Young-diagram inequalities for the SU(4) J₁–J₂–J₃ chain

For each n ∈ ℤ, the site aₙ has four states (colours), P swaps two sites, and

H = Σₙ [2 P(aₙ, aₙ₊₁) − P(aₙ, aₙ₊₂) + P(aₙ, aₙ₊₃)].

Bound the ground-state energy per site, e, in exact rationals.

Bounds and percentage ranges are rounded outwards (lower ends down, upper ends up). The gap and percentages come from the printed bounds.

Averaged over n, let x = ⟨P(aₙ, aₙ₊₁)⟩, y = ⟨P(aₙ, aₙ₊₂)⟩ and z = ⟨P(aₙ, aₙ₊₃)⟩, so that e = 2x − y + z. A block here is two groups of sites, with one coupling inside each and one between them. The sum P(A) of all swaps in a group equals Σ(column − row) over the boxes of its Young diagram, which has at most four rows and is written by row lengths. The swaps across are P(A; B) = P(A ∪ B) − P(A) − P(B), and α⊗β → γ gives the diagrams of A, B and A ∪ B. A block's lowest level is a linear inequality on the means, and a linear program combines these.

Single bonds give x ≥ −1, y ≤ 1 and z ≥ −1, so e ≥ −2 − 1 − 1 = −4.

Blocks of three sites:
- 2P(a₁, a₃; a₂) − P(a₁, a₃) is least for [11]⊗[1] → [111], at 2(−3 + 1) − (−1) = −3, tied with [2]⊗[1] → [21], so 4x − y ≥ −3 (the last optimum had −5).
- 2P(a₂, a₄; a₁) − P(a₂, a₄) is least for [11]⊗[1] → [111], at 2(−3 + 1) − (−1) = −3, tied with [2]⊗[1] → [21], so 2x − y + 2z ≥ −3 (was −5).
Then e = (1/4)(4x − y) + (1/2)(2x − y + 2z) − (1/4)y ≥ −3/4 − 3/2 − 1/4 = −5/2 = −2.5. An optimal point is x = −1/2, y = 1, z = −1/2. Such blocks of four, five or six gain nothing in x, y and z alone.

Bring in the uncoupled p = ⟨P(aₙ, aₙ₊₄)⟩, which must cancel in the end:
- 2P(a₁, a₃, a₅; a₂, a₄) − P(a₂, a₄) is least for [111]⊗[2] → [2111], at 2(−5 + 3 − 1) − 1 = −7, tied with [21]⊗[11] → [2111] and [21]⊗[2] → [221], so 8x − y + 4z ≥ −7.
- 6P(a₁, a₃, a₅; a₂, a₄) − 2P(a₁, a₃, a₅) − 3P(a₂, a₄) is least for [21]⊗[11] → [2111], at 6(−5 − 0 + 1) − 2×0 − 3×(−1) = −21, tied with [21]⊗[2] → [221] and [3]⊗[2] → [32], so 24x − 7y + 12z − 2p ≥ −21.
- −2P(a₁, a₅; a₃) + P(a₁, a₅) is least for [11]⊗[1] → [21], at −2(0 + 1) + (−1) = −3, tied with [2]⊗[1] → [3], so −4y + p ≥ −3.
Then e = (1/16)(8x − y + 4z) + (1/16)(24x − 7y + 12z − 2p) + (1/8)(−4y + p) ≥ −7/16 − 21/16 − 3/8 = −17/8 = −2.125. An optimal point is x = −9/20, y = 1/2, z = −29/40, p = −1.

All two-group blocks of up to six among seven consecutive sites, with 6 unknowns, stay at −17/8. The uncoupled p was picked with hindsight, by trying subsets of the means in this program's certificate.

From above, take products of antisymmetrized blocks. A swap is −1 inside one, and between blocks its mean is the chance of equal colours. Periods of 1, 2, 3 and 4 sites were searched.
- Single sites, repeated every two sites: give colour 1 to a₁ and colour 2 to a₂. Then x = 0, y = 1 and z = 0, so e ≤ −1.
- Pairs: nothing lower was found.
- Up to four sites, repeated every four sites: antisymmetrize a₁a₂a₃a₄ in a singlet. Then x = (−3×1 + 1/4)/4 = −11/16, y = (−2×1 + 2×1/4)/4 = −3/8 and z = (−1 + 3×1/4)/4 = −1/16, so e ≤ −17/16 = −1.0625.

Numerically, weighted clusters of 8 sites certify e ≥ −2.014 (9 s), and a matrix-product state of bond dimension 32 certifies e ≤ −1.631 (5 s). The gap between the rational bounds −17/8 and −17/16 is 1.06, about 50% of the best upper bound's depth below the infinite-temperature energy of 0.5. By the numerical bounds, the rational lower bound's own error is 10 to 47% of that gap.

The matrix-product state has x = −0.316, y = 0.960, z = −0.040 and p = 0.873 (uncertified).

With coupling J on the z bonds, e = 2x − y + Jz. Leaving out the uncoupled pairs, the inequalities above give:

J | optimal x, y, z | e ≥
0 to 2 | −1/2, 1, −1/2 | −2 − (1/2)J
2 to 8 | −1/3, 1/3, −1 | −1 − J